A massless particle in a potential that changes its power: local-energy bounds for a nonlocal operator

In the continuum in three dimensions (ħ = c = 1), H = |p| + V(r), where |p| = √(−∇²) and V = 30r√(1 + r). Bound the lowest level E for ℓ = 0, ℓ = 1 and ℓ = 3. Gaps are relative to the kinetic energy.

Bounds are rounded outwards (lower ones down, upper ones up). Gaps come from the printed numbers.

Dividing out r^ℓ turns each sector into the radial problem in D = 3 + 2ℓ dimensions. The kernel of |p| is negative off the diagonal, so Barta's inequality survives: E ≥ inf L, with L = V + (|p|ψ)/ψ, for any positive ψ. Take ψ = z^h Q(z), with z = a²/(a² + r²), h = (D + 1)/2 and a polynomial Q. Since z^h is the Poisson kernel, |p| acts on it by a derivative in a, and further derivatives give |p|z^(h+j) = z^h Tⱼ(z)/a, with T₀ = 2hz − 1 and Tⱼ₊₁ = Tⱼ + [Tⱼ/2 − (1 − z)(hTⱼ + zTⱼ′)]/(h + j). For each number of terms, a is chosen anew and linear programs choose Q, which is rounded to integers, and interval arithmetic proves each infimum. The tables show L at a few radii, the Ritz upper bound from the same functions, and the gap between the two bounds.

For ℓ = 0, D = 3, and the recursion starts with T₀ = −1 + 4z, T₁ = −1/4 − 2z + 6z², T₂ = −1/8 − z/2 − 3z² + 8z³ and T₃ = −5/64 − z/4 − 3z²/4 − 4z³ + 10z⁴.
- a = 0.25 and Q = 1 give L = V + (−4 + 16z) ≥ 12, tightest at r = 0. This ψ has ⟨|p|⟩ = 6 and ⟨V⟩ ≈ 7.2259.
- a = 0.25 and Q = 7 + z give L = V + (−29 + 104z + 24z²)/Q ≥ 12.2, tightest at r ≈ 0.23.
- a = 0.2 and Q = 5 − 5z + 2z² give L = V + (−20 + 145z − 180z² + 80z³)/Q ≥ 12.4, tightest at r ≈ 0.20.
- a = 0.25 and Q = 1 + 10406z − 14091z² + 6274z³ give L = V + (−42601 − 490592z + 3200112z² − 4410368z³ + 2007680z⁴)/(8Q) ≥ 12.75, tightest at r ≈ 0, 0.14 and 0.27.
- a = 0.2 and Q = 1 + 16551z − 51304z² + 71728z³ − 49531z⁴ + 13729z⁵ give L ≥ 12.817, tightest at r ≈ 0, 0.075, 0.16 and 0.30.
terms | L(0.03) | L(0.1) | L(0.2) | L(0.4) | L(1) | lower | upper | gap | lower bound's time
1 | 12.69 | 12.94 | 12.33 | 14.69 | 39.37 | 12 | 13.226 | 18% | 6 ms
2 | 13.04 | 13.13 | 12.27 | 14.49 | 39.20 | 12.2 | 13.051 | 13% | 0.1 s
3 | 13.01 | 12.69 | 12.41 | 14.80 | 39.37 | 12.4 | 12.994 | 8.8% | 0.2 s
4 | 13.27 | 12.87 | 12.79 | 13.36 | 28.89 | 12.75 | 12.886 | 2.0% | 0.3 s
6 | 13.081 | 12.845 | 12.849 | 13.214 | 27.95 | 12.817 | 12.8852 | 1.0% | 0.4 s
With up to eight terms Ritz reaches 12.8845, which leaves a gap of 1.0% of the kinetic energy, itself about 6.72.

For ℓ = 1, D = 5, and the recursion starts with T₀ = −1 + 6z, T₁ = −1/6 − 2z + 8z², T₂ = −1/16 − 3z/8 − 3z² + 10z³ and T₃ = −1/32 − 3z/20 − 3z²/5 − 4z³ + 12z⁴.
- a = 0.3 and Q = 1 give L = V + (−10 + 60z)/3 ≥ 16.66, tightest at r = 0. This ψ has ⟨|p|⟩ = 25/3 and ⟨V⟩ ≈ 9.3870.
- a = 0.3 and Q = 9 + z give L = V + (−275 + 1560z + 240z²)/(9Q) ≥ 16.8, tightest at r ≈ 0.27.
- a = 0.2 and Q = 11 − 20z + 11z² give L = V + (−2005 + 24450z − 46320z² + 26400z³)/(48Q) ≥ 16.97, tightest at r ≈ 0.13 and 0.30.
- a = 0.3 and Q = 1 + 10932z − 15329z² + 6872z³ give L = V + (−86375 − 1371234z + 10345584z² − 14462240z³ + 6597120z⁴)/(24Q) ≥ 17.21, tightest at r ≈ 0 and 0.24.
- a = 0.3 and Q = 1 + 4816z + 15054z² − 49112z³ + 45496z⁴ − 13730z⁵ give L ≥ 17.3, tightest at r ≈ 0, 0.17 and 0.34.
terms | L(0.05) | L(0.15) | L(0.3) | L(0.6) | L(1.5) | lower | upper | gap | lower bound's time
1 | 17.66 | 17.49 | 16.93 | 23.44 | 68.59 | 16.66 | 17.721 | 12% | 9 ms
2 | 17.92 | 17.60 | 16.87 | 23.33 | 68.51 | 16.8 | 17.566 | 8.4% | 0.1 s
3 | 23.08 | 17.08 | 16.99 | 22.78 | 68.04 | 16.97 | 17.530 | 6.1% | 0.2 s
4 | 17.90 | 17.31 | 17.26 | 21.44 | 58.14 | 17.21 | 17.420 | 2.3% | 0.3 s
6 | 18.04 | 17.35 | 17.34 | 19.91 | 50.77 | 17.3 | 17.416 | 1.3% | 0.4 s
With up to eight terms Ritz reaches 17.416, which leaves a gap of 1.3% of the kinetic energy, itself about 9.15.

For ℓ = 3, D = 9, and the recursion starts with T₀ = −1 + 10z, T₁ = −1/10 − 2z + 12z², T₂ = −1/40 − z/4 − 3z² + 14z³ and T₃ = −1/112 − z/14 − 3z²/7 − 4z³ + 16z⁴.
- a = 0.3 and Q = 1 give L = V + (−10 + 100z)/3 ≥ 22.8, tightest at r ≈ 0.39. This ψ has ⟨|p|⟩ = 15 and ⟨V⟩ ≈ 9.7637.
- a = 0.4 and Q = 1 + 2z give L = V + (−3 + 15z + 60z²)/Q ≥ 23.8, tightest at r ≈ 0.35.
- a = 0.3 and Q = 8 − 14z + 7z² give L = V + (−271 + 4250z − 7560z² + 3920z³)/(12Q) ≥ 23.98, tightest at r ≈ 0.34.
- a = 0.4 and Q = 13 − 231z + 1429z² − 2544z³ + 1876z⁴ − 489z⁵ give L ≥ 24.27, tightest at r ≈ 0.25 and 0.42.
- With four terms the search removed under 15% of the error, so no bound is listed.
terms | L(0.06) | L(0.2) | L(0.4) | L(0.8) | L(2) | lower | upper | gap | lower bound's time
1 | 30.6 | 26.3 | 22.9 | 33.0 | 101.3 | 22.8 | 24.77 | 15% | 6 ms
2 | 25.22 | 24.80 | 23.95 | 33.91 | 101.76 | 23.8 | 24.383 | 4.5% | 0.1 s
3 | 27.48 | 24.04 | 24.16 | 34.10 | 101.96 | 23.98 | 24.398 | 3.2% | 0.2 s
6 | 25.264 | 24.342 | 24.275 | 25.084 | 102.84 | 24.27 | 24.3093 | 0.30% | 0.5 s
With up to eight terms Ritz reaches 24.3092, which leaves a gap of 0.30% of the kinetic energy, itself about 12.9.

The step from ℓ = 0 to ℓ = 1 is between 4.41 and 4.60.